Which excitation classes a density-matrix bound needs: HMgSH, (6e, 6o)

The model geometry is planar Cs, with these bond lengths in Å: Mg–S 2.32; Mg–H1 1.69; S–H2 1.34. Angles: S–Mg–H1 180°, H2–S–Mg 94°. H is the Coulomb Hamiltonian of 6 electrons in the 6 natural orbitals of a ¹A′ CASSCF/cc-pVDZ solution, with 12 inner orbitals (10 a′, 2 a″) kept full. This finite model is defined by its integrals in double precision, and its lower bounds say nothing about the continuum.

Orbitals (Cs labels; main atomic weights; outer means beyond the valence shells):
1 (a″): S 3pπ
2 (a′): on S; S 3p 78%, Mg 3s 10%
3 (a′): σ(Mg–H1); H1 1s 69%, Mg 3s 18%
4 (a′): σ*(Mg–H1); Mg 3s 48%, H1 1s 28%
5 (a′): outer
6 (a″): outer S d

The determinant Φ with occupations |222000⟩ lies at −598.3335 hartree. E is H's lowest singlet eigenvalue, in millihartree (mEh) from there, and −E will be called the correlation energy. If operators are sorted by whether each index is filled or empty in Φ, which classes tighten the lower bound?

Energy bounds are rounded outwards (lower ones down, upper ones up). The gaps and percentages that follow come from the printed numbers.

⟨H⟩ is linear in the one- and two-electron density matrices (the moments), so its minimum under conditions that every state obeys is a lower bound, here certified in interval arithmetic. The minimizing moments are called the optimum. With annihilators a, occupations n = a†a and their total N, ⟨B†B⟩ ≥ 0 for any linear combination B of monomials aa (D), a†a† (Q) or a†a (G). For aaa (T1) or a†aa (T2), the three-electron terms cancel in ⟨B†B + BB†⟩ ≥ 0. The moments are spin-invariant, and obey the sum rules ⟨X(N − 6)⟩ = ⟨XS_z⟩ = 0 for X = 1 or a†a.

Full CI (95 ¹A′ functions) gives a state Ψ with the leading weights |222000⟩ 0.966, |220200⟩ 0.014, |112011⟩ 0.0055, |202020⟩ 0.0029, |022002⟩ 0.0024, |202002⟩ 0.0021 and occupations 1.986, 1.979, 1.967, 0.034, 0.017, 0.017. Ψ proves E ≤ −42.9769 and is numerically exact, so a lower bound's gap to that is its own slack. DQG gives E ≥ −43.860 in 0.1 s, a gap of 0.8831 mEh, or 2.1% of the correlation energy.

Write o for an annihilator on the filled orbitals 1, 2 and 3, and v for one on the empty 4, 5 and 6. The column Φ has ⟨B†B⟩, or ⟨B†B + BB†⟩, in Φ for a monomial B on distinct spin orbitals. Moments are uncertified. Barring one class of monomials from the B of DQG gives:
class | monomials | Φ | E ≥ without it | factor on the gap
oo (D) | C(6,2) = 15 | 1 | −45.47 | ×2.82
ov (D) | 6×6 = 36 | 0 | −44.228 | ×1.42
vv (D) | C(6,2) = 15 | 0 | −45.50 | ×2.86
o†o† (Q) | C(6,2) = 15 | 0 | −45.61 | ×2.98
o†v† (Q) | 6×6 = 36 | 0 | −43.977 | ×1.13
v†v† (Q) | C(6,2) = 15 | 1 | −45.60 | ×2.97
o†o (G) | 6×6 = 36 | 0 | −52.16 | ×10.4
o†v (G) | 6×6 = 36 | 0 | −94.7 | ×58.6
v†o (G) | 6×6 = 36 | 1 | −94.6 | ×58.5
v†v (G) | 6×6 = 36 | 0 | −53.49 | ×11.9

Without vv, the optimum violates D, for example on orbitals 2 [on S] and 5 [outer]. Take B₁ = a₂↓a₂↑ and B₂ = a₅↓a₅↑.
rounded mean of | Ψ | optimum
B₁†B₁ = n₂↑n₂↓ | 0.9856 | 0.9870
B₂†B₂ = n₅↑n₅↓ | 0.0041 | 0.0024
B₁†B₂ = a†₂↑a†₂↓a₅↓a₅↑ | −0.0545 | −0.0643
In the last column the cross term's size exceeds the Cauchy–Schwarz limit √(0.9870×0.0024) = 0.0487. For B = B₁ + 11B₂, ⟨B†B⟩ = 0.9870 + 121×0.0024 − 22×0.0643 = −0.1372, against 0.2827 in Ψ.

Without o†o†, the optimum violates Q, for example on orbitals 1 [S 3pπ] and 6 [outer S d]. Take B₁ = a†₆↑a†₆↓ and B₂ = a†₁↑a†₁↓.
rounded mean of | Ψ | optimum
B₁†B₁ = (1−n₆↑)(1−n₆↓) = 1 − n₆↑ − n₆↓ + n₆↑n₆↓ | 0.9882 | 0.9889
B₂†B₂ = (1−n₁↑)(1−n₁↓) = 1 − n₁↑ − n₁↓ + n₁↑n₁↓ | 0.0033 | 0.0010
B₁†B₂ = a₆↓a₆↑a†₁↑a†₁↓ = a†₁↑a†₁↓a₆↓a₆↑ | −0.0491 | −0.0621
In the last column the cross term's size exceeds the Cauchy–Schwarz limit √(0.9889×0.0010) = 0.0314. For B = B₁ + 11B₂, ⟨B†B⟩ = 0.9889 + 121×0.0010 − 22×0.0621 = −0.2563, against 0.3073 in Ψ.

Without o†v, the optimum violates G, for example on orbitals 1 [S 3pπ], 2 [on S], 5 [outer] and 6 [outer S d]. Take B₁ = a†₆↓a₁↓, B₂ = a†₁↑a₆↑ and B₃ = a†₂↓a₅↓.
rounded mean of | Ψ | optimum
B₁†B₁ = n₁↓(1−n₆↓) = n₁↓ − n₁↓n₆↓ | 0.991 | 0.974
B₂†B₂ = (1−n₁↑)n₆↑ = n₆↑ − n₁↑n₆↑ | 0.006 | 0.026
B₃†B₃ = (1−n₂↓)n₅↓ = n₅↓ − n₂↓n₅↓ | 0.006 | 0.025
B₁†B₂ = a†₁↓a₆↓a†₁↑a₆↑ = a†₁↑a†₁↓a₆↓a₆↑ | −0.049 | −0.154
B₁†B₃ = a†₁↓a₆↓a†₂↓a₅↓ = −a†₁↓a†₂↓a₆↓a₅↓ | −0.042 | −0.134
B₂†B₃ = a†₆↑a₁↑a†₂↓a₅↓ = −a†₂↓a†₆↑a₅↓a₁↑ | 0.005 | 0.000
For B = B₁ + 3B₂ + 3B₃, the last column gives ⟨B†B⟩ = 0.974 + 9×0.026 + 9×0.025 − 6×0.154 − 6×0.134 + 18×0.000 = −0.295, against 0.643 in Ψ.

Now add one three-index class to DQG. An eigenvalue is the least value of a condition's mean square over B with coefficients of norm 1, here at the DQG optimum (– if above −10⁻⁵).
class | monomials | Φ | eigenvalue | E ≥ | gap closed
ooo (T1) | C(6,3) = 20 | 1 | – | −43.860 | 0%
oov (T1) | C(6,2)×6 = 90 | 0 | −0.0024 | −43.354 | 57%
ovv (T1) | 6×C(6,2) = 90 | 0 | −0.0022 | −43.383 | 54%
vvv (T1) | C(6,3) = 20 | 1 | – | −43.860 | 0%
o†oo (T2) | 6×C(6,2) = 90 | 0 | −0.00092 | −43.838 | 2.5%
o†ov (T2) | 6×6×6 = 216 | 0 | −0.0024 | −43.392 | 53%
o†vv (T2) | 6×C(6,2) = 90 | 1 | – | −43.860 | 0%
v†oo (T2) | 6×C(6,2) = 90 | 1 | – | −43.860 | 0%
v†ov (T2) | 6×6×6 = 216 | 0 | −0.0024 | −43.383 | 54%
v†vv (T2) | 6×C(6,2) = 90 | 0 | −0.00099 | −43.854 | 0.7%

Within oov, the DQG optimum violates T1, for example on orbitals 1 [S 3pπ], 2 [on S] and 6 [outer S d]. Take B₁ = a₆↑a₂↓a₂↑ and B₂ = a₆↑a₁↓a₁↑ (braces are anticommutators).
rounded mean of | Ψ | DQG
{B₁†, B₁} = n₂↑n₂↓n₆↑ + (1−n₂↑)(1−n₂↓)(1−n₆↑) = 1 − n₂↑ − n₂↓ − n₆↑ + n₂↑n₂↓ + n₂↑n₆↑ + n₂↓n₆↑ | 0.0068 | 0.0053
{B₂†, B₂} = n₁↑n₁↓n₆↑ + (1−n₁↑)(1−n₁↓)(1−n₆↑) | 0.0032 | 0.0011
{B₁†, B₂} = [n₆↑ + (1−n₆↑)]a†₂↑a†₂↓a₁↓a₁↑ = a†₂↑a†₂↓a₁↓a₁↑ | 0.0041 | 0.0042
In the last column the cross term's size exceeds the Cauchy–Schwarz limit √(0.0053×0.0011) = 0.0024. For B = B₁ − B₂, ⟨B†B + BB†⟩ = 0.0053 + 0.0011 − 2×0.0042 = −0.0020, against 0.0018 in Ψ. Alone, this 2×2 block gives E ≥ −43.807, closing 6.0% of the gap.

Two classes in the same B also bring their cross terms. The best six of the 21 pairs within T1 or T2:
pair | their separate shares | E ≥ | gap closed
o†ov with v†vv | 53% and 0.7% | −43.228 | 72%
o†vv with v†ov | 0% and 54% | −43.245 | 70%
oov with vvv | 57% and 0% | −43.254 | 69%
o†oo with v†ov | 2.5% and 54% | −43.254 | 69%
oov with ovv | 57% and 54% | −43.266 | 67%
ovv with ooo | 54% and 0% | −43.275 | 66%

Across o†ov and v†vv, the DQG optimum violates T2, for example on orbitals 1 [S 3pπ], 2 [on S], 5 [outer] and 6 [outer S d]. Take B₁ = a†₆↓a₆↑a₅↓ and B₂ = a†₂↑a₆↑a₁↑.
rounded mean of | Ψ | DQG
{B₁†, B₁} = n₅↓n₆↑(1−n₆↓) + (1−n₅↓)(1−n₆↑)n₆↓ = n₆↓ + n₅↓n₆↑ − n₅↓n₆↓ − n₆↑n₆↓ | 0.0028 | 0.0025
{B₂†, B₂} = n₁↑(1−n₂↑)n₆↑ + (1−n₁↑)n₂↑(1−n₆↑) | 0.0033 | 0.0022
{B₁†, B₂} = [n₆↑ + (1−n₆↑)]a†₂↑a†₅↓a₆↓a₁↑ = a†₂↑a†₅↓a₆↓a₁↑ | −0.0024 | −0.0033
In the last column the cross term's size exceeds the Cauchy–Schwarz limit √(0.0025×0.0022) = 0.0023. For B = B₁ + B₂, ⟨B†B + BB†⟩ = 0.0025 + 0.0022 − 2×0.0033 = −0.0019, against 0.0013 in Ψ. Alone, this 2×2 block gives E ≥ −43.832, closing 3.2% of the gap.

Across o†vv and v†ov, the DQG optimum violates T2, for example on orbitals 2 [on S], 3 [σ(Mg–H1)], 4 [σ*(Mg–H1)], 5 [outer] and 6 [outer S d]. Take B₁ = a†₂↓a₆↓a₅↑, B₂ = a†₆↑a₅↑a₂↑ and B₃ = a†₆↑a₄↑a₃↑, with {B₁†, B₃} = 0.
rounded mean of | Ψ | DQG
{B₁†, B₁} = (1−n₂↓)n₅↑n₆↓ + n₂↓(1−n₅↑)(1−n₆↓) = n₂↓ − n₂↓n₅↑ − n₂↓n₆↓ + n₅↑n₆↓ | 0.98249 | 0.98510
{B₂†, B₂} = n₂↑n₅↑(1−n₆↑) + (1−n₂↑)(1−n₅↑)n₆↑ | 0.00447 | 0.00305
{B₃†, B₃} = n₃↑n₄↑(1−n₆↑) + (1−n₃↑)(1−n₄↑)n₆↑ | 0.00164 | 0.00130
{B₁†, B₂} = −[n₅↑ + (1−n₅↑)]a†₆↑a†₆↓a₂↓a₂↑ = −a†₆↑a†₆↓a₂↓a₂↑ | 0.04609 | 0.05126
{B₂†, B₃} = [(1−n₆↑) + n₆↑]a†₂↑a†₅↑a₄↑a₃↑ = a†₂↑a†₅↑a₄↑a₃↑ | −0.00116 | −0.00114
For B = B₁ − 15B₂ − 10B₃, the last column gives ⟨B†B + BB†⟩ = 0.98510 + 225×0.00305 + 100×0.00130 − 30×0.05126 − 300×0.00114 = −0.07845, against 0.42154 in Ψ. Alone, this 3×3 block gives E ≥ −43.849, closing 1.2% of the gap.

From the best pair, classes are added according to the eigenvalue that they expose at the last optimum.
added | eigenvalue | spin-adapted operators | E ≥ | gap over −E | DQG gap closed | seconds
o†ov, v†vv | −0.0039 | 117 | −43.228 | 0.58% | 72% | 0.2
v†oo | −0.00059 | 153 | −43.1367 | 0.37% | 82% | 0.3
v†ov | −0.00061 | 234 | −43.0271 | 0.12% | 94% | 0.5
o†vv | −0.00002 | 270 | −43.0146 | 0.088% | 96% | 0.6
o†oo | −0.00003 | 306 | −42.9861 | 0.021% | 99% | 0.7
ooo, oov, ovv, vvv | not calculated | 396 | −42.9853 | 0.020% | 99.0% | 0.8

With 30% of the operators, o†ov and v†vv bring 72% of what all of T1 and T2 bring.